Bose–Hubbard model on the body-centred cubic lattice at filling 1/2

Each site of the infinite body-centred cubic lattice holds any number of bosons, n = b†b. A site has 8 neighbours.
H = −Σ_⟨ij⟩ K_ij + Σ u_i, with K_ij = b_i†b_j + h.c. and u = 20n(n − 1).
Bound e, the lowest energy per site at mean density ⟨n⟩ = 1/2.

Bounds and percentage ranges are rounded outwards (lower ends down, upper ends up). Gaps and other percentages come from the printed numbers.

Anderson's bound writes H as a sum of overlapping cluster Hamiltonians h, each at least its lowest level. Single bonds need no chemical potential here. Each h conserves N = Σ n, so small N can be diagonalized (levels at or near the minimum are rounded down, to certified floors). For the tail of large N, h is bounded by a sum of one-site floors, since ±K_ij ≤ n_i + n_j.
A bond has h = −K₁₂ + (1/8)(u₁ + u₂). On |1, 1⟩, |2, 0⟩ (symmetrized) it is [0, −2; −2, 5]. For N = 0…2 the lowest levels are 0, −1.0001, −0.702. For whole n the floor is 2.5n² − 3.5n ≥ 3n − 4 on each end, so h ≥ 3N − 8, which is at least 1 from N = 3 on. So e ≥ 4 × (−1.0001) ≥ −4.001.

For the star of bonds around a site, let h be 0.52u + 0.91n at the centre, plus the mean of 0.48u + 0.84n − 4K over its 8 neighbours. For N = 0…8 the lowest levels are 0, −0.963, −1.421, −1.683, −1.8057, −1.8061, −1.684, −1.423, −0.972, and none is below −0.108 from there to N = 11. For whole n the floor is 10.4n² − 13.49n ≥ 2n − 5.09 on the centre and 1.2n² − 1.595n ≥ 2n − 2.395 on each of 8 tips, so h ≥ 2N − 24.25, which is at least −0.25 from N = 12 on. The stars add up to H with u replaced by u + 1.75n, so e ≥ −0.875 − 1.8061 ≥ −2.682.

Trial states bound e from above. The best Gutzwiller product of one-site states that was found has probabilities P(0), P(1), … ≈ 0.510, 0.480, 0.010, <0.001, … with |⟨b⟩| = 0.59. From its unrounded amplitudes, on-site energy 0.404 and hopping −2.82 give e ≤ −2.416. Products of clusters of 2 sites, holding 1/8 of the bonds, give −2.424. Those of 4 sites, holding 1/4 of the bonds, give −2.433.

In the table, a cluster's bonds first have equal weights within a class, each with its share of its ends. Then each u, n and bond gets its own weight. The chemical potential is optimized for every entry. Sectors up to the listed N are certified one by one, on symmetric states, which hold the lowest level by Perron–Frobenius. Gaps from the reweighted bounds to −2.433 are relative to T = 2.83, the size of the hopping energy in the cluster product.
clusters | sites | N ≤ | states in the largest sector | e ≥ (equal) | e ≥ (reweighted) | gap | seconds
bonds | 2 | 24 | 13 | −4.001 | −4.001 | 55% | 0.04
4-rings | 4, 4 | 6 | 16 | −3.149 | −3.149 | 25% | 0.05
stars | 9 | 13 | 347 | −2.682 | −2.681 | 8.8% | 0.2

For the stars, leaving the weights of n or of u unoptimized gives −2.681 or −2.682. With all weights free, also making equivalent sites agree on every P(n) up to n = 4 adds nothing visible. At the reweighted optimum (−2.681) the 9-site cluster has N = 4 and 5 with weights 0.50 and 0.50, and P(n) ≈ 0.509, 0.482, 0.009, <0.001, … on a site of degree 8, against 0.510, 0.480, 0.010, <0.001, … in the cluster product. Thus −2.681 ≤ e ≤ −2.433, and the Gutzwiller bound is too high by 0.60% to 9.4% of T.

With the hopping scaled by s, using reweighted stars:
s | e ≥ | Gutzwiller e ≤ | its largest |⟨b⟩|
1/4 | −0.592 | −0.525 | 0.53
1/2 | −1.241 | −1.103 | 0.55
3/4 | −1.940 | −1.734 | 0.57
5/4 | −3.460 | −3.142 | 0.61
3/2 | −4.271 | −3.908 | 0.63
2 | −5.968 | −5.533 | 0.65
As e is concave in s, the true hopping energy at s = 1 is at least (−5.968 + 2.433)/1 = −3.535 and at most (−2.433 + 0.592)/0.75 < −2.454.